A particle in a polyiamond of 33 triangles

·· ·· ·· ·· ·· ·· ▼A ▲B ·· ·· ··
·· ·· ·· ▼C ▲D ▼E ▲F ▼G ▲H ▼I ··
·· ·· ·· ·· ▼J ▲K ▼L ▲M ▼N ▲O ··
·· ·· ▲P ▼Q ▲R ▼S ▲T ▼U ▲V ▼W ▲X
·· ·· ·· ▲Y ▼Z ▲a ▼b ·· ▼c ·· ··
▲d ▼e ▲f ▼g ·· ·· ·· ·· ·· ·· ··

These equilateral triangles of side 1 are joined along their common edges. Bound the lowest eigenvalue λ₁ of the continuum −∇² with hard walls. Where is the particle?

Bounds are rounded outwards (lower ones down, upper ones up), and the tabulated levels μ are rounded down. Gaps come from the printed bounds.

The area is 33√3/4, so Faber–Krahn gives λ₁ ≥ 1.271. Along the three lattice directions, chord lengths ℓ are at most (6, 5, 4) in S; (6, 4, 4) in F and G; (5, 4, 4) in T and U. Each chord costs at least π²/ℓ², |∇ψ|² is 2/3 of the three squared derivatives' sum, and no triangle, listed or not, has a smaller Σ1/ℓ² than the first, so λ₁ ≥ (2π²/3)(1/36 + 1/25 + 1/16) ≥ 0.8571.

Crouzeix–Raviart functions are linear on each triangle and match only at edge midpoints. Their lowest level μ obeys μu = 16u − 4s, where s sums u over the other edges of an edge's two triangles. By Collatz–Wielandt, the largest s/u for any positive u on the 37 inner edges bounds μ from below:

edge | u | s | s/u ≤
AB | 10 | 35 | 3.500
BG | 35 | 10 + 61 + 54 = 125 | 3.572
CD | 15 | 25 + 27 = 52 | 3.467
DE | 25 | 15 + 27 + 47 = 89 | 3.560
DJ | 27 | 15 + 25 + 54 = 94 | 3.482
EF | 47 | 25 + 61 + 82 = 168 | 3.575
FG | 61 | 35 + 47 + 82 + 54 = 218 | 3.574
FL | 82 | 47 + 61 + 87 + 97 = 292 | 3.561
GH | 54 | 35 + 61 + 33 + 63 = 192 | 3.556
HI | 33 | 54 + 63 = 117 | 3.546
HN | 63 | 54 + 33 + 85 + 51 = 223 | 3.540
JK | 54 | 27 + 87 + 78 = 192 | 3.556
KL | 87 | 82 + 54 + 78 + 97 = 311 | 3.575
KS | 78 | 54 + 87 + 62 + 76 = 279 | 3.577
LM | 97 | 82 + 87 + 85 + 93 = 347 | 3.578
MN | 85 | 63 + 97 + 93 + 51 = 304 | 3.577
MU | 93 | 97 + 85 + 81 + 70 = 333 | 3.581
NO | 51 | 63 + 85 + 33 = 181 | 3.550
OW | 33 | 51 + 44 + 22 = 117 | 3.546
PQ | 9 | 31 | 3.445
QR | 31 | 9 + 62 + 37 = 108 | 3.484
RS | 62 | 78 + 31 + 37 + 76 = 222 | 3.581
RZ | 37 | 31 + 62 + 18 + 21 = 132 | 3.568
ST | 76 | 78 + 62 + 81 + 50 = 271 | 3.566
TU | 81 | 93 + 76 + 50 + 70 = 289 | 3.568
Tb | 50 | 76 + 81 + 20 = 177 | 3.540
UV | 70 | 93 + 81 + 44 + 32 = 250 | 3.572
VW | 44 | 33 + 70 + 32 + 22 = 157 | 3.569
Vc | 32 | 70 + 44 = 114 | 3.563
WX | 22 | 33 + 44 = 77 | 3.500
YZ | 18 | 37 + 6 + 21 = 64 | 3.556
Yg | 6 | 18 + 2 = 20 | 3.334
Za | 21 | 37 + 18 + 20 = 75 | 3.572
ab | 20 | 50 + 21 = 71 | 3.550
de | 1 | 1 | 1.000
ef | 1 | 1 + 2 = 3 | 3.000
fg | 2 | 6 + 1 = 7 | 3.500

So μ ≥ 16 − 4×111/31 = 52/31, from MU and RS. Liu's bound 1/λ₁ ≤ 1/μ + (0.1893h)² allows for what such functions miss on triangles of side h. With h = 1 it gives λ₁ ≥ 1.582. From above, take a continuous piecewise linear ψ with these values on the lattice with h = 1/2, where dots lie on the wall:

                         ·   ·   ·
                           ·   1   ·
             ·   ·   ·   ·   ·   3   ·   ·   ·
               ·   2   5   7   9   7   3   ·
                 ·   5  10  14  14   9   ·
                   ·   8  15  17  14   8   ·
             ·   ·   ·  11  15  15  11   5   ·
           ·   0   2   7  11  11   9   6   2   ·
         ·   ·   ·   4   6   6   ·   3   ·   ·   ·
               ·   1   3   3   ·   ·   ·
     ·   ·   ·   0   ·   ·   ·       ·
   ·   0   0   0   ·
 ·   ·   ·   ·   ·

With Σψ² = 2912 and Σψψ′ = 7486 over neighbouring pairs, λ₁ ≤ 32(8736 − 7486)/(8736 + 7486) ≤ 2.466. On finer meshes, the same two methods give:

h | edges | μ | lower | upper | gap/upper | time
1/2 | 173 | 2.007 | 1.971 | 2.452 | 20% | 20 ms
1/4 | 742 | 2.117 | 2.107 | 2.285 | 7.8% | 30 ms
1/8 | 3068 | 2.162 | 2.159 | 2.229 | 3.1% | 70 ms
1/16 | 12472 | 2.1807 | 2.180 | 2.208 | 1.3% | 0.9 s (also bounding λ₂ to λ₅)

Given λ₂ ≥ 4.61 from the last mesh, Lehmann–Goerisch with 3653 quartic functions narrows this to 2.19373 ≤ λ₁ ≤ 2.19386.

From the largest down, the probabilities in the best trial state, and in brackets those of the Crouzeix–Raviart eigenvector at h = 1 (both uncertified), are M 15.5% (12.9%), L 14.9% (12.0%), U 9.9% (10.2%), K 8.8% (8.4%), N 7.4% (6.9%), S 7.1% (7.9%), F 7.1% (6.4%), T 6.9% (7.4%), G 3.5% (3.9%), H 3.4% (3.9%), V 2.9% (4.0%), O 1.8% (1.8%) and the other 21 together 10.8% (14.3%).